Moment hierarchy for the spin-1/2 XY model in a field on the pendant-spin hexagonal close-packed lattice, J = (1, 1, 1), h = 1.5

Spins 1/2 with Pauli matrices X, Y, Z sit on the infinite hexagonal close-packed lattice with one extra site hanging from every site. Its 3D cell has four sites (A1, A2, B1, B2), and A1(1,0,0) is A1 shifted by (1,0,0) cells. Each cell's 14 bonds form three symmetry classes:
class 1, J₁ = 1: A1–A1(1,0,0), A1–A1(0,1,0), A1–A1(1,1,0), A2–A2(1,0,0), A2–A2(0,1,0), A2–A2(1,1,0) (in a layer, making sheets)
class 2, J₂ = 1: A1–A2, A1–A2(−1,0,0), A1–A2(0,1,0), A1–A2(0,0,−1), A1–A2(−1,0,−1), A1–A2(0,1,−1) (between layers, making a connected net)
class 3, J₃ = 1: A1–B1, A2–B2 (to the pendant sites, making dimers)
H = Σ J (XᵢXⱼ + YᵢYⱼ) − h Σ Zᵢ counts each bond once, with h = 1.5. Bound the ground-state energy per site, e.

Bounds and proved ranges are rounded outwards (lower ends down, upper ends up). Gaps and percentages come from the printed numbers.

Let t₁, t₂, t₃ be the means of ⟨XX + YY⟩ over each class and m(A), m(B) those of ⟨Z⟩ over each letter's sites. Then e = 1.5 t₁ + 1.5 t₂ + 0.5 t₃ − 0.75 m(A) − 0.75 m(B). Averaged over spin rotations about z, a bond has ⟨XX⟩ = ⟨YY⟩ = t/2. Squares give a first bound. Products are symmetrized, so that anticommuting strings cancel, and a string outside H is bounded by ±1.
Call A1 site 0 and A1(1,0,0), A1(−1,0,0), A1(0,1,0), A1(0,−1,0), A1(1,1,0), A1(−1,−1,0), A2, A2(−1,0,0), A2(0,1,0), A2(0,0,−1), A2(−1,0,−1), A2(0,1,−1), B1 sites 1 to 13, with T₁ = X₀X₁+X₀X₂+X₀X₃+X₀X₄+X₀X₅+X₀X₆+Y₀Y₁+Y₀Y₂+Y₀Y₃+Y₀Y₄+Y₀Y₅+Y₀Y₆, T₂ = X₀X₇+X₀X₈+X₀X₉+X₀X₁₀+X₀X₁₁+X₀X₁₂+Y₀Y₇+Y₀Y₈+Y₀Y₉+Y₀Y₁₀+Y₀Y₁₁+Y₀Y₁₂, T₃ = X₀X₁₃+Y₀Y₁₃ and T₄ = Z₀. For V = −3.87 − 0.29 T₁ − 0.29 T₂ + T₄,
  0 ≤ V² = 14.9769 + 2.2446 T₁ + 2.2446 T₂ − 7.74 T₄ + 0.0841 T₁² + 0.1682 T₁T₂ − 0.58 T₁T₄ + 0.0841 T₂² − 0.58 T₂T₄ + T₄².
On average T₁ = 6t₁, T₂ = 6t₂, T₄ = m(A), T₁² ≤ 60 + 12t₁, T₁T₂ ≤ 48 + 12t₂, T₁T₄ = 0, T₂² ≤ 60 + 12t₁, T₂T₄ = 0 and T₄² = 1, so 15.486 t₁ + 15.486 t₂ − 7.74 m(A) ≥ −34.1425.
Call B1 site 0 and A1 site 1, with T₁ = X₀X₁+Y₀Y₁ and T₂ = Z₀. For V = −1.67 − 0.67 T₁ + T₂,
  0 ≤ V² = 2.7889 + 2.2378 T₁ − 3.34 T₂ + 0.4489 T₁² − 1.34 T₁T₂ + T₂².
On average T₁ = t₃, T₂ = m(B), T₁² ≤ 4, T₁T₂ = 0 and T₂² = 1, so 2.2378 t₃ − 3.34 m(B) ≥ −5.5845.
Multiplying by 0.09686 and 0.2234 and adding gives e ≥ −4.55462 + R, with the remainder R = 0.00003 t₁ + 0.00003 t₂ + 0.00008 t₃ − 0.00031 m(A) − 0.00385 m(B) (rounded away from zero). Since t₁ ≥ −2, t₂ ≥ −2, t₃ ≥ −2, m(A) ≤ 1 and m(B) ≤ 1, R ≥ −0.00444. So e ≥ −4.5591.

Any state bounds e from above. These repeat a unit along the given cell vectors, perhaps with commuting or disjoint gates on top, so that interval arithmetic can evaluate them on the infinite lattice.
optimized unit | repeated by | e ≤
eight unentangled spins | (1,2,0) (1,0,0) (0,0,1) | −2.0247
eight spins with 28 commuting gates exp(−iθSᶻSᶻ), one a bond, in local axes | (1,2,0) (1,0,0) (0,0,1) | −2.1497
one 16-site cluster | (2,2,0) (1,0,1) (1,0,−1) | −2.1007
one 16-site cluster joined by two 4-site gates | (2,0,0) (0,2,0) (0,0,1) | −2.1326

The matrix ⟨P†Q⟩ over any list of operators is positive semidefinite in every state. A ground state averaged over symmetries keeps its energy, so entries can be equated under translations and 24 point operations, and many vanish or coincide by spin symmetries and time reversal. Optimizing over the remaining entries, or moments, is a semidefinite program, whose dual certificate is verified in interval arithmetic. Lists are centred on A1 and B1, with 1 included, and reach is the sum of an operator's sites' distances from the centre, in bonds. For example, with A1, A1(1,0,0), A2, B1 as sites 0 to 3, the matrix's real part includes
P \ Q | X₀ | X₁ | X₂ | iZ₀Y₂ | iZ₀Y₃
X₀ | 1 | (1/2)t₁ | (1/2)t₂ | (1/2)t₂ | (1/2)t₃
X₁ | (1/2)t₁ | 1 | (1/2)t₂ | 0 | 0
X₂ | (1/2)t₂ | (1/2)t₂ | 1 | −⟨Z₀Z₂⟩ | 0
iZ₀Y₂ | (1/2)t₂ | 0 | −⟨Z₀Z₂⟩ | 1 | ⟨Y₂Y₃⟩
iZ₀Y₃ | (1/2)t₃ | 0 | 0 | ⟨Y₂Y₃⟩ | 1

rung | operators added (how many at each centre) | moments | e ≥ | relative gap to −2.1497 | uncertified t₁, t₂, t₃, m(A), m(B) | seconds
1 | X, Y, Z to reach 1 (42+6); H's own bond strings to reach 1 (26+2) | 41 | −2.6612 | 24% | −0.53, −0.53, −1.03, 0.01, 0.71 | <0.1
2 | X, Y, Z to reach 2 (210+42); H's own bond strings to reach 2 (74+2) | 324 | −2.6612 | 24% | −0.53, −0.53, −1.03, 0.01, 0.71 | 0.7
3 | other Pauli strings on bonds to reach 1 (91+7) | 535 | −2.3609 | 9.8% | −0.40, −0.41, −0.73, 0.21, 0.82 | 1
4 | H's own bond strings to reach 3 (266+26); other Pauli strings on bonds to reach 2 (259+7) | 1528 | −2.3593 | 9.8% | −0.40, −0.41, −0.73, 0.22, 0.82 | 11

Starting from rung 3's −2.3609, each group of operators is either dropped or extended by one shell, and the extensions' gains were used to choose rung 4:
operators | e ≥ if dropped | next reach (how many) | moments | e ≥ if extended
X, Y, Z | −2.6188 | not run | – | –
H's own bond strings | −2.3609 | 3 (266+26) | 1109 | −2.3596
other Pauli strings on bonds | −2.6612 | 2 (259+7) | 915 | −2.3603
Dropping other Pauli strings on bonds costs most, 0.3003 or 142% of that rung's gap. Of the extensions that were run, that of H's own bond strings gains most, 0.0013 or 0.62% of that rung's gap.

Rung 4 raises the −4.5591 worked out above to −2.3593, with a separate certificate that isn't printed. So −2.3593 ≤ e ≤ −2.1497, which is 0.1250 to 0.3346 below the unentangled state's −2.0247. Minimizing and maximizing a mean under rung 3 and e ≤ −2.1497 bounds it too.
symmetry-averaged mean | rung 4, uncertified | best trial state | proved range
t₁ | −0.397 | −0.346 | −0.603 to 0.045
t₂ | −0.411 | −0.346 | −0.736 to −0.090
t₃ | −0.734 | −0.617 | not run
m(A) | 0.220 | 0.241 | not run
m(B) | 0.822 | 0.832 | ≥ 0.275
XX on A1–A2(1,1,0) (2 steps) | 0.240 | not run | −0.051 to 0.772
XX on A1–B2 (2 steps) | 0.102 | not run | −0.047 to 0.284
XX on A1–B2(1,1,0) (3 steps) | −0.118 | not run | −0.591 to 0.186
XX on A1–B1(0,0,1) (3 steps) | −0.268 | not run | not run

At other values of h, rung 3 and a state with commuting gates, its repeating unit and angles chosen afresh for each row, give these bounds, beside some of the rung's uncertified means:
h | e ≥ | e ≤ | relative gap | m(A) | m(B) | XX on A1–A2(1,1,0)
0 | −1.8965 | −1.6739 | 13% | 0.00 | 0.00 | 0.21
0.5 | −1.9588 | −1.7381 | 13% | 0.04 | 0.47 | 0.22
1 | −2.1277 | −1.9086 | 11% | 0.12 | 0.70 | 0.23
2 | −2.6417 | −2.4404 | 8.2% | 0.32 | 0.89 | 0.25
2.5 | −2.9627 | −2.7720 | 6.9% | 0.43 | 0.93 | 0.26
3.5 | −3.6846 | −3.5525 | 3.7% | 0.53 | 0.96 | 0.24